Two-sided bounds for a Dirac particle in the soft-core Coulomb potential

In the continuum in three dimensions (ħ = c = 1, unit mass), the radial Dirac equations are G′ + κG/r = (1 + E − V)F and F′ − κF/r = (1 − E + V)G, with V = −0.4/√(r² + 25). Bound the lowest level above −1 for κ = −1 (1s1/2), κ = −2 (2p3/2) and κ = 1 (2p1/2). Errors are relative to the binding energy 1 − E.

Bounds are rounded outwards (lower ones down, upper ones up). Errors come from the printed numbers.

Eliminating F shows that Q = ∫[(G′ + κG/r)²/(1 + E − V) + (1 − E + V)G²] dr vanishes on an eigenfunction. Its denominator is positive for E > −1, as V ≤ 0. Completing the square with any guess y(r) for −F/G gives Q ≥ ∫(1 + y²)(L − E)G² dr, where L = V + (1 − y² + y′ − 2κy/r)/(1 + y²). So E ≥ inf L. Since Q falls as E rises, any G with Q < 0 at a trial energy under 1 puts a level below it (Talman's minimax). Averages are taken in G². From a simple start, and with coefficients from convex optimization, each step adds the term that does best and can be rounded and proved in interval arithmetic, with near ties going to the shorter formula. A few of the others, picked by rank, are compared with it, using unrounded and uncertified optima. The tables give L at a few radii, the lower bound's error, and the time to round and prove it. Errors are measured from the middle of a validated node count's interval.

Take κ = −1 (1s1/2). As V ≥ −0.4/r, E ≥ √(1 − 0.4²) ≥ 0.9165 (170%).
1. With y = 0.09, L = V + (0.9919 + 0.18/r)/1.0081 ≥ 0.9624, tightest at r ≈ 5.9.
2. Adding e^(−0.2r) removes 94% of the error. That gain would be 90% as large with r/(4 + r²) and 48% with r/√(400 + r²). With y = 0.105 − 0.105e^(−0.2r), y′ + 2y/r = 0.21/r + 0.021(r − 10)e^(−0.2r)/r and L ≥ 0.96866, tightest at r ≈ 7.8.
3. Adding r/(4 + r²) removes 72% of the error. That gain would be 95% as large with r/√(1 + r²) and 65% with r e^(−0.2r). With y = 0.106 − 0.106e^(−0.2r) − 0.015r/(4 + r²), y′ + 2y/r = 0.212/r + 0.0212(r − 10)e^(−0.2r)/r − 0.015(12 + r²)/(4 + r²)² and L ≥ 0.96895, tightest at r ≈ 4.4 and 10.
4. Adding r/(5 + r) removes 47% of the error. That gain would be 55% as large with r e^(−0.1r) and 4.3% with r/(25 + r²). With y = 0.07 − 0.068e^(−0.2r) − 0.0283r/(4 + r²) + 0.04923r/(5 + r), y′ + 2y/r = 0.14/r + 0.0136(r − 10)e^(−0.2r)/r − 0.0283(12 + r²)/(4 + r²)² + 0.04923(15 + 2r)/(5 + r)² and L ≥ 0.969004, tightest at r ≈ 5.2 and 12.
A node count gives 0.96906440 < E < 0.96906441.
step | L(2) | L(4.3) | L(7.9) | L(13) | L(20) | error | time
1 | 0.9989 | 0.9648 | 0.9637 | 0.9689 | 0.9735 | 22% | 20 ms
2 | 0.97196 | 0.96896 | 0.96867 | 0.96892 | 0.97015 | 1.3% | 0.1 s
3 | 0.96914 | 0.96896 | 0.96898 | 0.96906 | 0.97012 | 0.37% | 0.1 s
4 | 0.969255 | 0.969037 | 0.969043 | 0.969008 | 0.969325 | 0.20% | 0.4 s
G = r e^(−0.16r) has ⟨V⟩ ≈ −0.0427968 and ⟨0.16²/(1.96993 − V)⟩ ≈ 0.0127198, whose sum is below −0.03007, so E ≤ 0.96993 (2.8%). G = r e^(−0.236√(r² + 64)) has ⟨V⟩ ≈ −0.044227016 and ⟨(0.236r/√(64 + r²))²/(1.9690729 − V)⟩ ≈ 0.013299889, whose sum is below −0.0309271, so E ≤ 0.9690729 (0.027%). The Schrödinger equation gives about 0.9691132, rest mass included, which these bounds exclude even without the node count.

Take κ = −2 (2p3/2). As V ≥ −0.4/r, E ≥ √(1 − (0.4/2)²) ≥ 0.9797 (30%).
1. With y = 0.08, L = V + (0.9936 + 0.32/r)/1.0064 ≥ 0.983, tightest at r ≈ 12.
2. Adding r/√(100 + r²) removes 91% of the error. That gain would be 95% as large with e^(−0.2r). With y = 0.03 + 0.0562r/√(100 + r²), y′ + 4y/r = 0.12/r + 0.2248(125 + r²)/(100 + r²)^(3/2) and L ≥ 0.98423, tightest at r ≈ 8.0 and 23.
3. Adding r/√(25 + r²) removes 68% of the error. That gain would be 71% as large with e^(−0.5r). The constant drops out. With y = 0.039r/√(100 + r²) + 0.04592r/√(25 + r²), y′ + 4y/r = 0.156(125 + r²)/(100 + r²)^(3/2) + 0.04592(125 + 4r²)/(25 + r²)^(3/2) and L ≥ 0.984309, tightest at r ≈ 5.4 and 17.
A node count gives 0.98434696 < E < 0.98434697.
step | L(5) | L(9.5) | L(15) | L(23) | L(40) | error | time
1 | 0.9943 | 0.9835 | 0.9832 | 0.9841 | 0.9853 | 8.6% | 20 ms
2 | 0.98535 | 0.98427 | 0.98429 | 0.98424 | 0.98436 | 0.75% | 90 ms
3 | 0.984314 | 0.984364 | 0.984316 | 0.984351 | 0.984617 | 0.24% | 0.1 s
G = r² e^(−0.15r) has ⟨V⟩ ≈ −0.0267161 and ⟨0.15²/(1.98448 − V)⟩ ≈ 0.0111877, whose sum is below −0.01552, so E ≤ 0.98448 (0.85%). G = r^2.39 e^(−0.179r) has ⟨V⟩ ≈ −0.026928811 and ⟨(0.39/r − 0.179)²/(1.9843495 − V)⟩ ≈ 0.011278213, whose sum is below −0.0156505, so E ≤ 0.9843495 (0.016%).

Take κ = 1 (2p1/2).
1. With y = −1.45/r + 0.08, y′ − 2y/r = 4.35/r² − 0.16/r and L ≥ 0.9827, tightest at r ≈ 13.
2. Adding r/√(100 + r²) removes 94% of the error. That gain would be 98% as large with r/(4 + r²). With y = −1.453/r + 0.025 + 0.0597r/√(100 + r²), y′ − 2y/r = 4.359/r² − 0.05/r − 0.1194(50 + r²)/(100 + r²)^(3/2) and L ≥ 0.984118, tightest at r ≈ 7.7 and 19.
3. Adding r/(4 + r²) removes 82% of the error. That gain would be 77% as large with 1/(0.5 + r). With y = −1.453/r + 0.073 + 0.01616r/√(100 + r²) − 0.186r/(4 + r²), y′ − 2y/r = 4.359/r² − 0.146/r − 0.03232(50 + r²)/(100 + r²)^(3/2) + 0.186(4 + 3r²)/(4 + r²)² and L ≥ 0.984196, tightest at r ≈ 9.5 and 33.
A node count gives 0.98421336 < E < 0.98421337.
step | L(4) | L(9.3) | L(15) | L(23) | L(40) | error | time
1 | 1.0045 | 0.9836 | 0.9828 | 0.9837 | 0.9850 | 9.6% | 0.1 s
2 | 0.98646 | 0.984150 | 0.984148 | 0.984140 | 0.984411 | 0.60% | 0.2 s
3 | 0.984436 | 0.984197 | 0.984206 | 0.984201 | 0.984198 | 0.11% | 0.3 s
G = r² e^(−0.15r) has ⟨V⟩ ≈ −0.0267161 and ⟨(3/r − 0.15)²/(1.98434 − V)⟩ ≈ 0.0110503, whose sum is below −0.01566, so E ≤ 0.98434 (0.80%). G = r² e^(−0.167√(r² + 36)) has ⟨V⟩ ≈ −0.027114102 and ⟨(3/r − 0.167r/√(36 + r²))²/(1.9842155 − V)⟩ ≈ 0.011329589, whose sum is below −0.0157845, so E ≤ 0.9842155 (0.014%).

Without the node counts, the best bounds above put E(−2) − E(−1) between 0.01523 and 0.01535, and E(1) − E(−2) between −0.000154 and −0.000093, which fixes the sign of this spin–orbit splitting.